A moment hierarchy for spins 3/2 on a pair of 4-rings joined through a linking site

All 9 sites have spin s = 3/2. H = Σ J Sᵢ·Sⱼ over 10 bonds:
J = 3 on 1–2, 1–4, 2–3, 3–4, 5–6, 5–8, 6–7, 7–8
J = 2 on 1–9, 5–9
It has 262,144 states and 8 site symmetries. Enclose its ground-state energy E₀.

Bounds are rounded outwards (lower ones down, upper ones up). Gaps and percentages come from the printed bounds.

Luttinger–Tisza. As a matrix, J + diag(μ) ⪰ 0 for μ = 8 on {1,5}, 6 on {2,3,4,6,7,8} and 4 on {9}. Then H + ½Σ μSᵢ² is a sum of squares, and E₀ ≥ −½Σ μ s(s+1) = −½(2×8×3.75 + 6×6×3.75 + 4×3.75) ≥ −105.000. With s² instead, unentangled states have ⟨H⟩ ≥ −63.000.

Or split H into solvable pieces and their symmetry images, and add up the minima. S(A) sums the spins on the sites A:
  2 S₁·S(2,4,9) ≥ −2×(3/2)×(9/2 + 1) = −16.5; likewise S₅·S(6,8,9)
  S(1,3)·S(2,4) ≥ −3×(3 + 1) = −12; likewise S(5,7)·S(6,8)
  2 S₃·S(2,4) ≥ −2×(3/2)×(3 + 1) = −12; likewise S₇·S(6,8)
Pairs in several pieces get their full J: 2 + 1 = 3 on 1–2, 2–3 (and pairs equivalent by symmetry). So E₀ ≥ −2×16.5 − 2×12 − 2×12 = −81. Luttinger–Tisza's optimum would make 2 S₁·S(2,4,9) ≈ −22.5, below its minimum.

From above, couple spins of sizes a and b to c (a ⊗ b → c), step by step. In a coupled state Sᵢ acts as gᵢS(A) (projection theorem), with g = 1 at first. Joining A to B adds the energy K times the product S(A)·S(B), where K = Σ J gᵢgⱼ over the bonds between them:
  Align S(1,3) to 3: g = 1/2.
  Align S(2,4) to 3: g = 1/2.
  Align S(6,8) to 3: g = 1/2.
  S(6,8) with S₇, 3 ⊗ 3/2 → 3/2: product (3.75 − 12 − 3.75)/2 = −6, K = 2×3×(1/2) = 3, energy −18; g scales by (12 − 6)/3.75 = 8/5 and −3/5.
  S(6,7,8) with S₉, 3/2 ⊗ 3/2 → 3: product (12 − 3.75 − 3.75)/2 = 2.25, K = 0, energy 0; g scales by 1/2 and 1/2.
  S₅ with S(6,7,8,9), 3/2 ⊗ 3 → 3/2: product (3.75 − 3.75 − 12)/2 = −6, K = 2×3×(2/5) + 2×(1/2) = 3.4, energy −20.4; g scales by (3.75 − 6)/3.75 = −3/5 and 8/5.
  S(2,4) with S(5…9), 3 ⊗ 3/2 → 9/2: product (24.75 − 12 − 3.75)/2 = 4.5, K = 0, energy 0; g scales by (12 + 4.5)/24.75 = 2/3 and 1/3.
  S(1,3) with S(2,4…9), 3 ⊗ 9/2 → 3/2: product (3.75 − 12 − 24.75)/2 = −16.5, K = 4×3×(1/3)×(1/2) + 2×(4/15)×(1/2) = 34/15, energy −37.4.
So E₀ ≤ −18 − 20.4 − 37.4 = −75.8, with S = 3/2.

Matrix-product states of spin 3/2 keeping 10 and 29 multiplets (0.5 s) certify E₀ ≤ −78.559 and −78.567. From below, minimize ⟨H⟩ over moments that obey ⟨O†O⟩ ≥ 0 for O in a growing span of operators, and two commutator conditions that any ground state meets. Quadratics are Sᵢ·Sⱼ, Sᵢ×Sⱼ and the symmetric traceless tensors SᵢᵃSⱼᵇ (also with i = j). Gaps are relative to the best trial energy, −78.567:
  the identity and the 9 spins, which is Luttinger–Tisza with the best μ (13 moments, <0.1 s): E₀ ≥ −105.000, gap 34%
  + quadratics on the 10 bonds (68 moments, <0.1 s): E₀ ≥ −79.872, gap 1.7%
  + quadratics on 19 pairs within distance 2 (131 moments, <0.1 s): E₀ ≥ −78.928, gap 0.46%
  + quadratics on all 36 pairs (181 moments, 0.1 s): E₀ ≥ −78.743, gap 0.22%
  + ⟨[H, Sᵢ·Sⱼ×Sₖ]⟩ = 0 (181 moments, 0.1 s): E₀ ≥ −78.701, gap 0.17%
  + ⟨[O†, [H, O]]⟩ ≥ 0 (181 moments, 0.5 s): E₀ ≥ −78.684, gap 0.15%
  + Sᵢ(Sⱼ·Sₖ) and Sᵢ·Sⱼ×Sₖ on connected sites (419 moments, 0.5 s): E₀ ≥ −78.583, gap 0.020%
So −8.7315 ≤ E₀/9 ≤ −8.7296. Entanglement gains at least −63 + 78.567 = 15.567, and the enclosure's width, 0.016, is 0.10% of that.

The quadratics gain 26.257 in reaching −78.743. That bound falls to −80.559 (7% of the gain lost) without Sᵢ·Sⱼ, falls to −92.987 (54% of the gain lost) without Sᵢ×Sⱼ and barely changes without the tensors.

Uncertified mean ⟨Sᵢ·Sⱼ⟩ in the last relaxation (trial state in brackets), for 29 of the 36 pairs:
  distance 1: −2.79 (−2.79) on 4 pairs like 1–2, −2.38 (−2.38) on 2 pairs like 1–9, −2.96 (−2.96) on 4 pairs like 2–3
  distance 2: 2.20 (2.20) on 2 pairs like 1–3, 1.39 (1.39) on 1–5, 2.25 (2.25) on 2 pairs like 2–4, 1.87 (1.87) on 4 pairs like 2–9
  distance 3: −1.28 (−1.28) on 4 pairs like 1–6
  distance 4: 1.17 (1.18) on 2 pairs like 1–7
  distance 5: −1.10 (−1.11) on 4 pairs like 2–7
The pieces' gap of 3.1% arises as the trial state's unrounded correlations give 2 S₁·S(2,4,9) ≈ −15.92 against −16.5, S(1,3)·S(2,4) ≈ −11.51 against −12 and 2 S₃·S(2,4) ≈ −11.85 against −12.

With ⟨H⟩ at most the trial energy, quadratics and commutators certify that in any ground state ⟨Sᵢ·Sⱼ⟩, averaged over the 2 pairs like 1–9, is in [−2.46, −2.3], below the unentangled limit −2.25. Likewise 3.5 ≤ S(S+1) ≤ 4.1, so the total spin is 3/2. As no loop is frustrated, Lieb–Mattis agrees.